Glauber dynamics of the three-state Potts model on the two-leg ladder

Every site of the two-leg ladder (each site has 2 leg bonds and 1 rung bond) has a colour a, b or c. A configuration's weight has a factor 2/3 per leg bond with equal colours, 2 per rung bond with equal colours and 2 per a. At rate 1 each site is redrawn given the rest. Bound the generator's least nonzero decay rate Δ, for all large periodic systems whose length is a multiple of 6 cells.

All bounds and ranges are rounded outwards (lower limits down, upper ones up). The percentage width comes from the printed bounds.

Dobrushin's bound. A one-site difference between two coupled copies heals at rate 1. It spreads to a neighbour no faster than its influence, the total variation by which it changes that neighbour's law. So Δ ≥ 1 − Σ influence. Throughout, outside neighbours are treated as independent, even if shared or adjacent, which only adds cases. A site's law, as one neighbour (the partner) changes, with one row for each value of its odds, up to symmetry:
other neighbours | odds a:b:c without the partner | odds if the partner is a, b, c | influence
leg bond:
leg a, rung a | 8:3:3 | 16:9:9, 8:2:3, 8:3:2 | 32/221
leg b, rung a | 12:2:3 | 8:2:3, 36:4:9, 6:1:1 | 7/52
leg b, rung c | 3:1:3 | 2:1:3, 9:2:9, 3:1:2 | 1/6
leg a, rung b | 4:6:3 | 8:18:9, 4:4:3, 2:3:1 | 58/385
rung bond:
leg aa | 8:9:9 | 16:9:9, 8:18:9, 8:9:18 | 9/35
leg ab | 4:2:3 | 8:2:3, 4:4:3, 2:1:3 | 11/39
leg bc | 3:1:1 | 6:1:1, 3:2:1, 3:1:2 | 1/4
leg bb | 18:4:9 | 36:4:9, 18:8:9, 9:2:9 | 279/980
Here 1 − (2·1/6 + 1·279/980) gives Δ ≥ 0.381.

Pairs. Minus the generator is a sum H of projectors hₓ = 1 − (conditional average over site x), which commute unless adjacent, so H² ≥ H + Σ{h,h′} over bonds. Also {h,h′} ≥ −c(h + h′), with c the two sites' maximal correlation given the rest. The largest distinct values:
bond | their odds without each other | joint weights | c²
leg | 8:3:3, 3:1:3 | [[16,8,24], [9,2,9], [9,3,6]] | 0.0219
leg | 4:6:3, 4:6:3 | [[16,36,18], [36,36,27], [18,27,9]] | 0.0215
leg | 4:6:3, 3:3:1 | [[8,12,4], [18,12,6], [9,9,2]] | 0.0239
leg | 3:1:3, 3:1:3 | [[18,9,27], [9,2,9], [27,9,18]] | 1/36
rung | 4:2:3, 4:2:3 | [[16,4,6], [4,4,3], [6,3,9]] | 0.07685
rung | 4:2:3, 4:3:2 | [[32,12,8], [8,12,4], [12,9,12]] | 0.07049
rung | 4:2:3, 18:4:9 | [[72,8,18], [18,8,9], [27,6,27]] | 0.07667
rung | 18:4:9, 18:4:9 | [[324,36,81], [36,16,18], [81,18,81]] | 0.07658
So c ≤ 1/6 on leg bonds and 0.2773 on rung bonds. Then 1 − (2·1/6 + 1·0.2773) gives Δ ≥ 0.389.

The coefficient of h may depend on the other sites, which h leaves alone. An exact check shows {h,h′} + ah + a′h′ ≥ 0 with these a, listed by the site's odds without its partner, for partner a, b, c:
leg bond: 8:3:3 → 0.16, 0.14, 0.14; 12:2:3 → 0.13, 0.13, 0.14; 12:3:2 → 0.13, 0.14, 0.13; 4:6:3 → 0.14, 0.2, 0.09; 6:4:3 → 0.14, 0.21, 0.13; 6:3:4 → 0.14, 0.13, 0.21; 4:3:6 → 0.14, 0.09, 0.2; 3:1:3 → 0.17, 0.1, 0.2; 3:3:1 → 0.17, 0.2, 0.1
rung bond: 8:9:9 → 0.24, 0.29, 0.29; 18:4:9 → 0.29, 0.14, 0.35; 18:9:4 → 0.29, 0.35, 0.14; 4:2:3 → 0.29, 0.22, 0.31; 4:3:2 → 0.29, 0.31, 0.22; 3:1:1 → 0.28, 0.23, 0.23
Over its bonds, a site's a add up, for example, to 2·0.16 + 0.24 = 0.56 amid leg aa, rung a; 0.14 + 0.13 + 0.29 = 0.56 amid leg ab, rung a; 0.14 + 0.13 + 0.29 = 0.56 amid leg ac, rung a; 0.2 + 0.14 + 0.22 = 0.56 amid leg ab, rung b; 0.09 + 0.17 + 0.31 = 0.57 amid leg ac, rung b; 0.09 + 0.17 + 0.31 = 0.57 amid leg ab, rung c; 0.14 + 0.2 + 0.22 = 0.56 amid leg ac, rung c. The largest possible sum is 0.57, so Δ ≥ 0.43.

Clusters. A semidefinite program shares the products in H² among the bonds and the connected sets of k sites, so that each set's Σb{h,h′} + Σah is ≥ 0 for every boundary. Then Δ ≥ 1 − Σa, summed over the sets that contain a site.
k | shapes | boundary cases | Δ ≥ (each a constant) | Δ ≥ (each a depends on the neighbours) | unknowns in the latter | seconds
2 | 2 | 66 | 0.389 | 0.454 | 45 | 0.08
3 | 2 | 363 | 0.430 | 0.465 | 167 | 6
Without the positive products of non-neighbours, k = 3 gives 0.463.

Upper bound. Δ ≤ ⟨H²⟩/⟨H⟩ for any test function. Take Σεₓuₓ, with u = 1, 0, 0 on a, b, c and ε changing sign across leg bonds only. With dₓ = hₓuₓ, the ratio is 1 + 2Σ_bonds Re(ε*ε′)⟨dd′⟩/Σ_sites |ε|²⟨d²⟩. Each average lies between its extremes over all boundary conditions of a surrounding patch:
patch | ⟨d²⟩ | ⟨dd′⟩ leg | ⟨dd′⟩ rung | Δ ≤
6 sites (0.02 s) | 0.219 to 0.222 | 0.0288 to 0.0298 | −0.0574 to −0.0563 | 0.487
10 sites (0.05 s) | 0.221 to 0.2215 | 0.0291 to 0.0294 | −0.0572 to −0.0569 | 0.481
12 sites (0.3 s) | 0.2211 to 0.2214 | 0.02919 to 0.02925 | −0.0572 to −0.057 | 0.479
Per cell, the last is 1 + (−4·0.02919 − 2·0.057)/(2·0.2214). So 0.465 ≤ Δ ≤ 0.479, a width of 2.9% of the upper bound.